Grand potential of free fermions on a three-dimensional net with coordination 4 and 6 at T = 1/2

The infinite net has sites A, B and C in each cell (r₁,r₂,r₃). The bonds are A–A(0,0,1), A–B, A–B(−1,0,0), A–C, A–C(0,−1,0), B–B(0,0,1), B–C, B–C(0,−1,0) and their translates, where a bare letter means cell 0. Spinless fermions hop with the one-particle matrix h, whose elements are −1 on every bond, with site energies −1 on A, B and 1 on C measured from the chemical potential. With Boltzmann's constant 1, bound W = −1/6 − T ln 2 − Ω, where Ω is the grand potential per site.

Bounds are rounded outwards (lower ones down, upper ones up), and the gaps between them come from the printed numbers.

Over h's eigenvalues ε, Ω = ⟨ε⟩/2 − T⟨ln 2cosh(ε/2T)⟩. So W is the mean of g(x) = (1/2) ln cosh(√x) over the spectrum of x = h². As a sum of T ln(1 + x/ν²) over Matsubara frequencies ν, g has derivatives of alternating sign. The absolute entries of h map the site weights (4, 4, 3) to (26, 26, 19), at most 13/2 times as much, so x ≤ 169/4.

Summing the squares in a row of hᵏ gives the diagonal of h²ᵏ.
At A and B, h²: 7×1² = 7; h⁴: 7² + 4² + 7×2² + 16×1² = 109; h⁶: 19² + 18² + 3×16² + 2×12² + 2×10² + 2×6² + 2×5² + 18×3² + 18×2² + 14×1² = 2311.
At C, h²: 5×1² = 5; h⁴: 5² + 2×2² + 16×1² = 49; h⁶: 4×12² + 2×4² + 8×3² + 22×2² + 17×1² = 785; h⁸: 49² + 4×31² + 2×28² + 8×27² + 4×22² + 2×8² + 8×7² + 4×6² + 8×5² + 26×4² + 20×3² + 16×2² + 16×1² = 17121.

For k = 0, 1, …, the moments mₖ = ⟨xᵏ⟩ begin 1, 19/3, 89, 5407/3, 131243/3, 3514559/3, 33324909, 988014437. The means of (169/4 − x)xᵏ begin 431/12, 2143/12, 23495/12, 388811/12, 2707277/4, 194061563/12.

A Gauss, Radau or Lobatto rule replaces the spectrum by a few weighted nodes with the same moments up to order K, fixing none, one or both ends of x's range as nodes. The others are the roots of a polynomial that is orthogonal under the weight which vanishes at those ends. The rule integrates a Hermite interpolant of g, whose remainder has one sign, so rules with a node at 0 give lower bounds and the others upper bounds.
K = 1: Lobatto gives (431/507) g(0) + (76/507) g(169/4), so W ≥ 0.435.
   Gauss gives g(19/3), so W ≤ 0.915.
K = 2: Radau gives (440/801) g(0) + (361/801) g(267/19), so W ≥ 0.688.
   Radau gives 0.9635 g(2143/431) + 0.03651 g(169/4) ≈ 0.746 + 0.106, so W ≤ 0.852.
K = 3: Lobatto gives 0.4646 g(0) + 0.52063 g(10.964) + 0.01480 g(169/4) ≈ 0 + 0.6819 + 0.0430, so W ≥ 0.724.
   Gauss, from the roots of 110x² − 2787x + 7861, gives 0.8357 g(3.233) + 0.1643 g(22.10) ≈ 0.4730 + 0.3293, so W ≤ 0.803.
K = 4: Radau, from the roots of 7861x² − 262487x + 1451558, gives 0.3367 g(0) + 0.5760 g(6.996) + 0.08728 g(26.40) ≈ 0 + 0.5636 + 0.1940, so W ≥ 0.757.
   Radau, from the roots of 1383474x² − 29306939x + 70301737, gives 0.7809 g(2.758) + 0.21306 g(18.426) + 0.006008 g(169/4) ≈ 0.3916 + 0.3835 + 0.0174, so W ≤ 0.793.
K = 5: Lobatto, from the roots of x² − 29.4088x + 140.994, gives 0.2971 g(0) + 0.58507 g(6.0311) + 0.115097 g(23.3777) + 0.002698 g(169/4) ≈ 0 + 0.51779 + 0.23836 + 0.00783, so W ≥ 0.763.
   Gauss, from the roots of 366577x³ − 15832919x² + 158711228x − 256735266, gives 0.6563 g(1.997) + 0.2917 g(12.02) + 0.05197 g(29.17) ≈ 0.2552 + 0.4047 + 0.1223, so W ≤ 0.783.

Gaps are relative to the last row's midpoint, W ≈ 0.775, and some odd K are skipped.
K | W ≥ | W ≤ | gap/W
6 | 0.7702 | 0.7797 | 1.2%
7 | 0.7719 | 0.7770 | 0.66%
8 | 0.7737 | 0.7764 | 0.35%
10 | 0.77465 | 0.77545 | 0.10%
12 | 0.77492 | 0.77517 | 0.032%
14 | 0.775000 | 0.775079 | 0.010%
These rules and 14 exact moments took 0.4 s. The high-temperature series begins 19/12 − 89/24 + 5407/270 − 318733/2160 ≈ −129.7, with growing terms. At K = 8, knowing only x ≤ 169/2 gives W ≤ 0.7768, and having no ceiling W ≤ 0.7770, which multiply the gap by 1.1 and 1.2.

Now reverse the hopping's sign on the bonds A–C(0,−1,0) and B–C and their translates.
At A and B, h²: 7×1² = 7; h⁴: 7² + 7×2² + 16×1² = 93; h⁶: 3×16² + 14² + 11² + 2×10² + 2×6² + 10×3² + 18×2² + 24×1² = 1543.
At C, h²: 5×1² = 5; h⁴: 5² + 2×2² + 16×1² = 49; h⁶: 4×10² + 9² + 4×4² + 18×2² + 24×1² = 641.
The moments become 1, 19/3, 235/3, 3727/3, 67115/3, 1301039/3, …, first differing at m₂. With the same K for both models, it takes K = 6 to prove that this lowers Ω, by W ≥ 0.7814 against the old bound, W ≤ 0.7797.